Replacing the long-range repulsion in a 10-dot piece of the triangular lattice by a short-range lower bound

The dots, with one orbital each, lie on a triangular grid:

   1   2   3   4
 5   6       7   8
   9  10

The 15 nearest-neighbour bonds are 1–2–3–4, 5–6, 7–8, 9–10, 1–5, 1–6, 2–6, 3–7, 4–7, 4–8, 5–9, 6–9 and 6–10. The Hamiltonian is H = −t Σ hᵢⱼ + U Σ nᵢ↑nᵢ↓ + Σ Vᵢⱼnᵢnⱼ, where hᵢⱼ = Σσ (c†ᵢσ cⱼσ + h.c.) hops along a bond. Here t = 1 and U = 12, so energies are in units of t. The last sum has each pair of dots once. At r spacings apart, Vᵢⱼ is 4/r rounded to 0.01.

E₀ is the lowest energy of this finite extended Hubbard model with three electrons. How much of the repulsion can a short-range model keep, while staying below it as an operator?

Bounds are rounded outwards (lower ones down, upper ones up), and the uniform repulsion W is rounded down. Errors come from the printed numbers.

Up to one-body terms the repulsion is ½Σᵢⱼ Vᵢⱼnᵢnⱼ, with Vᵢᵢ = U. Some of its rows are:
dot 1: 12.00, 4.00, 2.00, 1.33, 4.00, 4.00, 1.51, 1.11, 2.31, 2.00
dot 2: 4.00, 12.00, 4.00, 2.00, 2.31, 4.00, 2.31, 1.51, 2.00, 2.31
dot 3: 2.00, 4.00, 12.00, 4.00, 1.51, 2.31, 4.00, 2.31, 1.51, 2.00
dot 4: 1.33, 2.00, 4.00, 12.00, 1.11, 1.51, 4.00, 4.00, 1.15, 1.51
dot 5: 4.00, 2.31, 1.51, 1.11, 12.00, 4.00, 1.33, 1.00, 4.00, 2.31
dot 6: 4.00, 4.00, 2.31, 1.51, 4.00, 12.00, 2.00, 1.33, 4.00, 4.00
dot 7: 1.51, 2.31, 4.00, 4.00, 1.33, 2.00, 12.00, 4.00, 1.51, 2.31
dot 8: 1.11, 1.51, 2.31, 4.00, 1.00, 1.33, 4.00, 12.00, 1.11, 1.51

Put xᵢ = nᵢ − ρᵢ, with ρ = (0.38, 0.24, 0.12, 0.35, 0.34, 0.36, 0.24, 0.33, 0.4, 0.24) rounded from the density of H's numerical ground state, so that Σxᵢ = 0; all eigenvalues below are on such neutral vectors. If V − W is positive semidefinite on them, dropping ½x·(V − W)x can only lower the energy. This is Onsager's argument, and it leaves the repulsion W and a one-body potential. The simpler model's ground state, tried in the full H, also gives an upper bound. A uniform on-site W can be as large as V's least eigenvalue, 6.531, whose charge pattern is (0.28, −0.54, 0.52, −0.26, −0.29, 0.31, −0.20, 0.21, 0.09, −0.13). With W = 6.53, the dropped term's mean in H's numerical ground state is spread over V's eigenvectors as follows.

eigenvalue v | ⟨x²⟩ along it | ½(v − 6.53)⟨x²⟩
6.531 | 0.2497 | 0.0001
6.991 | 0.3147 | 0.073
7.240 | 0.3179 | 0.113
7.681 | 0.3156 | 0.182
7.936 | 0.2720 | 0.191
8.881 | 0.2454 | 0.288
10.367 | 0.1992 | 0.382
12.095 | 0.1571 | 0.437
17.872 | 0.0257 | 0.146

A small semidefinite program then chooses, for each of two ranges, a W that is positive semidefinite on neutral vectors and makes that mean nearly least, and V − W ⪰ 0 is checked exactly after rounding. The table has each entry where some W isn't 0.

dot or pair | V | W on-site | W up to one bond
1 | 12.00 | 7.51 | 9.43
2 | 12.00 | 6.23 | 9.14
3 | 12.00 | 4.74 | 7.87
4 | 12.00 | 7.64 | 9.77
5 | 12.00 | 5.93 | 9.11
6 | 12.00 | 7.11 | 9.67
7 | 12.00 | 7.65 | 8.31
8 | 12.00 | 7.29 | 10.54
9 | 12.00 | 7.20 | 9.64
10 | 12.00 | 7.10 | 9.30
1–2 | 4.00 | 0 | 1.70
1–5 | 4.00 | 0 | 1.41
1–6 | 4.00 | 0 | 1.72
2–3 | 4.00 | 0 | 1.22
2–6 | 4.00 | 0 | 1.60
3–4 | 4.00 | 0 | 1.11
3–7 | 4.00 | 0 | 0.53
4–7 | 4.00 | 0 | 1.30
4–8 | 4.00 | 0 | 2.33
5–6 | 4.00 | 0 | 1.67
5–9 | 4.00 | 0 | 1.45
6–9 | 4.00 | 0 | 1.91
6–10 | 4.00 | 0 | 1.75
7–8 | 4.00 | 0 | 1.58
9–10 | 4.00 | 0 | 1.85

Each interacting model's energy is certified by Cholesky factorization in every spin sector, in about 0.06 s. The best determinant found gives −1.323, which is 0.560 above the last row's upper bound. Errors are measured from that bound, as shares of this correlation energy.

W | largest eigenvalue of V − W | dropped term's mean in H's state | Σ⟨nᵢ↑nᵢ↓⟩ in the simpler model | E₀ ≥ | E₀ ≤ | lower bound's error
none (Hartree) | 17.87 | 8.660 | 0.27 | −12.574 | 1.735 | 1909%
uniform on-site | 11.34 | 1.812 | 0.07 | −4.319 | −0.613 | 435%
on-site | 10.93 | 1.366 | 0.06 | −4.029 | −0.622 | 383%
up to one bond | 4.71 | 0.302 | 0.03 | −2.221 | −1.809 | 60%
all of V | 0.00 | 0.000 | 0.03 | −1.884 | −1.883 | –

A lower bound loses the dropped mean plus whatever the simpler model gains by relaxing: in the row “on-site”, 1.366 + 0.780 = 2.146. Cutting V off in the fluctuations x, while keeping the one-body potential, isn't safe. Taking U alone or U and the bonds' Vᵢⱼ as W leaves least eigenvalues of −5.47 and −5.66 in V − W, and gives energies of about 1.800 and −1.671, both above E₀.